Weighted cluster bounds for the spinless model with two repulsions on the body-centred cubic lattice at n = 1/2

Spinless fermions move on an infinite three-dimensional lattice. The bond vectors, in the lattice basis, are of two types:
  α: (1,0,0), (0,1,0), (0,0,1), (1,1,1), with t = 1, V = 6
  β (farther pairs): (1,1,0), (1,0,1), (0,1,1), with t = 0, V = 4.5
Each site has 14 bonds.

  H = Σ_bonds [−t T_ij + V q_i q_j],

with T_ij = c†_i c_j + h.c. and q_i = n_i − ½. There are n = 1/2 fermions per site, and e is the ground-state energy per site. How well do clusters of 2 to 14 sites bound e from below?

Bounds are rounded outwards (lower ones down, upper ones up). Unless stated otherwise, gaps and percentages come from the printed numbers.

Single bonds. First write H as a sum of two-site operators h.
  α, 4 per cell: h = −T_12 + 6 q_1 q_2. With N = 0 to 2 fermions the lowest levels are 1.5, −2.5 and 1.5.
  β, 3 per cell: h = 4.5 q_1 q_2. The levels are 1.125, −1.125 and 1.125.
The minima add, so e ≥ 4 × (−2.5) + 3 × (−1.125) = −13.3750.

Upper bounds come from trial states. Uncorrelated sites, filled at random, have energy 0. A Hartree–Fock state in a doubled cell (densities that differ by up to 0.94 on equivalent sites) gives e ≤ −2.8689. Separate rods holding 4/7 of the bonds, in matrix-product states of bond dimension 50, give e ≤ −2.2782. A gap is the distance from a lower bound to −2.8689, relative to the energy 2.8689 gained over the uncorrelated sites.

Anderson's clusters. Averaging a ground state over the lattice's symmetries keeps its energy and gives equivalent terms equal means. So if a cluster operator h has the same total coefficient, for each type of term, as one cell of H, then e = ⟨h⟩, which is at least the lowest level λ of h over all sectors of particle number. Particle–hole symmetry makes a chemical potential unnecessary. A cluster's means refer to the lowest state of h, or to a mixture if there are several. The table gives the lower bound on e when each total is shared equally, and when the shares are optimized. Sites are named by position, so 100 is the site at (1,0,0).
row | sites | shape | bonds | largest sector | equal weights | optimized | gap | seconds
(a) | 000 001 011 | triangle | 2α 1β | 3 | −5.8532 | −5.8532 | 104% | <0.1
(b) | 000 001 011 111 | complete graph | 4α 2β | 6 | −5.0349 | −5.0349 | 75% | <0.1
(c) | 000 001 010 011 111 | seven triangles | 6α 3β | 10 | −4.2331 | −4.0674 | 42% | <0.1
(d) | 000 001 011 101 111 112 | twelve triangles | 8α 5β | 20 | −4.0664 | −3.8051 | 33% | <0.1
(e) | 000 001 010 011 101 111 112 | 15 triangles | 10α 6β | 35 | −3.9478 | −3.7796 | 32% | 0.1
(f) | 000 001 010 011 100 101 111 | 13 triangles | 10α 5β | 35 | −4.0438 | −3.7397 | 30% | <0.1
(g) | 000 001 010 011 100 101 110 111 | 18 triangles | 13α 6β | 70 | −4.1952 | −3.6615 | 28% | <0.1
(h) | 000 001 002 011 012 101 102 111 112 | 23 triangles | 15α 8β | 126 | −4.0957 | −3.6160 | 26% | 0.3
(i) | 000 001 002 011 012 101 102 111 112 113 | 28 triangles | 17α 10β | 252 | −4.0794 | −3.6071 | 26% | 0.4
(j) | 000 001 010 011 012 021 111 112 121 122 | 28 triangles | 17α 10β | 252 | −4.0156 | −3.5935 | 25% | 0.6
(k) | 000 001 002 011 012 101 102 111 112 122 212 222 | 38 triangles | 22α 13β | 924 | −3.7636 | −3.5637 | 24% | 1
(l) | 000 001 010 011 100 101 110 111 112 121 122 211 | 38 triangles | 22α 13β | 924 | −3.7394 | −3.5519 | 24% | 2
(m) | 000 001 010 011 100 101 110 111 112 121 122 211 212 222 | 52 triangles | 28α 17β | 3432 | −3.5697 | −3.5296 | 23% | 2
With equal weights (g), (h), (i) and (j) each lose to some smaller cluster. Optimized, (k) with 12 sites beats every equal-weight row. At equal size, optimized (f) beats (e) despite having fewer bonds.

Number the sites as listed, from 1. Row (c) has bonds α 12 13 15 24 34 45, β 14 25 35. Its optimized weights round to
  h = −3.22(T_12 + T_13 + T_24 + T_34)/4 − 0.78(T_15 + T_45)/2 + 17.24(q_1 q_2 + q_1 q_3 + q_2 q_4 + q_3 q_4)/4 + 6.76(q_1 q_5 + q_4 q_5)/2 + 5.92 q_1 q_4 + 7.58(q_2 q_5 + q_3 q_5)/2.
With 0, 1, 2, … fermions the lowest levels are about 9.37, −0.42, −4.068, −4.068, −0.42, 9.37. The proved minimum gives e ≥ −4.0681. A separate certificate, not shown, has less rounded coefficients, and its own minimum over all particle numbers gives −4.0674.

Row (d) has bonds α 12 15 23 24 26 35 45 56, β 13 14 25 36 46. Its optimized weights round to
  h = −4(T_12 + T_15 + T_23 + T_24 + T_26 + T_35 + T_45 + T_56)/8 + 24(q_1 q_2 + q_1 q_5 + q_2 q_3 + q_2 q_4 + q_2 q_6 + q_3 q_5 + q_4 q_5 + q_5 q_6)/8 + 5.06(q_1 q_3 + q_1 q_4 + q_3 q_6 + q_4 q_6)/4 + 8.44 q_2 q_5.
The levels are about 9.37, −1.16, −3.805, −3.805, −3.805, −1.16, 9.37. The proved minimum gives e ≥ −3.8051.

Row (h) has bonds α 12 18 23 24 26 29 35 37 45 48 59 67 68 79 89, β 14 16 25 27 28 39 49 69. In its certificate, h is the sum over rows of the coefficient times the average of the operators.
operators | equal share | mean at equal shares (uncertified) | optimized coefficient, rounded
T_ij on α bonds, total −4:
  T_12 | 1/15 | 0.28 | −0.29
  T_18 | 1/15 | 0.01 | −0.16
  T_23 | 1/15 | 0.001 | −0.36
  T_24, T_26 | 2/15 | −0.01 | −0.76
  T_29 | 1/15 | 0.42 | −0.2
  T_35, T_37 | 2/15 | 0.31 | −0.35
  T_45, T_67 | 2/15 | 0.22 | −0.34
  T_48, T_68 | 2/15 | 0.29 | −0.46
  T_59, T_79 | 2/15 | 0.01 | −0.74
  T_89 | 1/15 | 0.01 | −0.34
q_i q_j on α bonds, total 24:
  q_1 q_2 | 1/15 | −0.23 | 0.24
  q_1 q_8 | 1/15 | 0.22 | 0.03
  q_2 q_3 | 1/15 | 0.19 | 1.67
  q_2 q_4, q_2 q_6 | 2/15 | 0.20 | 4
  q_2 q_9 | 1/15 | −0.24 | 3.33
  q_3 q_5, q_3 q_7 | 2/15 | −0.23 | 2.26
  q_4 q_5, q_6 q_7 | 2/15 | −0.23 | 3.11
  q_4 q_8, q_6 q_8 | 2/15 | −0.23 | 3.11
  q_5 q_9, q_7 q_9 | 2/15 | 0.21 | 3.57
  q_8 q_9 | 1/15 | 0.20 | 2.68
q_i q_j on β bonds, total 13.5:
  q_1 q_4, q_1 q_6 | 1/4 | −0.22 | 0.26
  q_2 q_5, q_2 q_7 | 1/4 | −0.20 | 4.06
  q_2 q_8 | 1/8 | −0.19 | 3.14
  q_3 q_9 | 1/8 | −0.20 | 1.87
  q_4 q_9, q_6 q_9 | 1/4 | −0.21 | 4.17
The levels are about 9.37, 0.97, −3.577, −3.614, −3.618, −3.618, −3.614, −3.577, 0.97, 9.37. The proved minimum gives e ≥ −3.6176. A separate certificate with less rounded coefficients gives −3.6160. Equal weights let ⟨q_1 q_8⟩ exceed ⟨q_2 q_9⟩ by 0.46, and the optimum brings both to about −0.02.

Reweighting (h) gains 0.4797, or 39% of its gap at equal weights. By the unrounded bounds of separate runs, reweighting only q_i q_j gives 92% of that gain and only T_ij gives 45%.

The gap 0.7471 of (h) splits among the terms of H by the difference of their uncertified means:
term | coefficient per site | mean in the bound | in the best trial state | part of the gap
T_ij on α bonds | −4 | 0.14913 | 0.11338 | 0.1430
q_i q_j on α bonds | 24 | −0.02334 | −0.22570 | −4.8566
q_i q_j on β bonds | 13.5 | −0.18216 | 0.22231 | 5.4603
These approximate parts add up to 0.7467.

Result: −3.5296 ≤ e ≤ −2.8689, a gap of 23%. The lower bound comes from row (m), by a separate certificate that is not shown.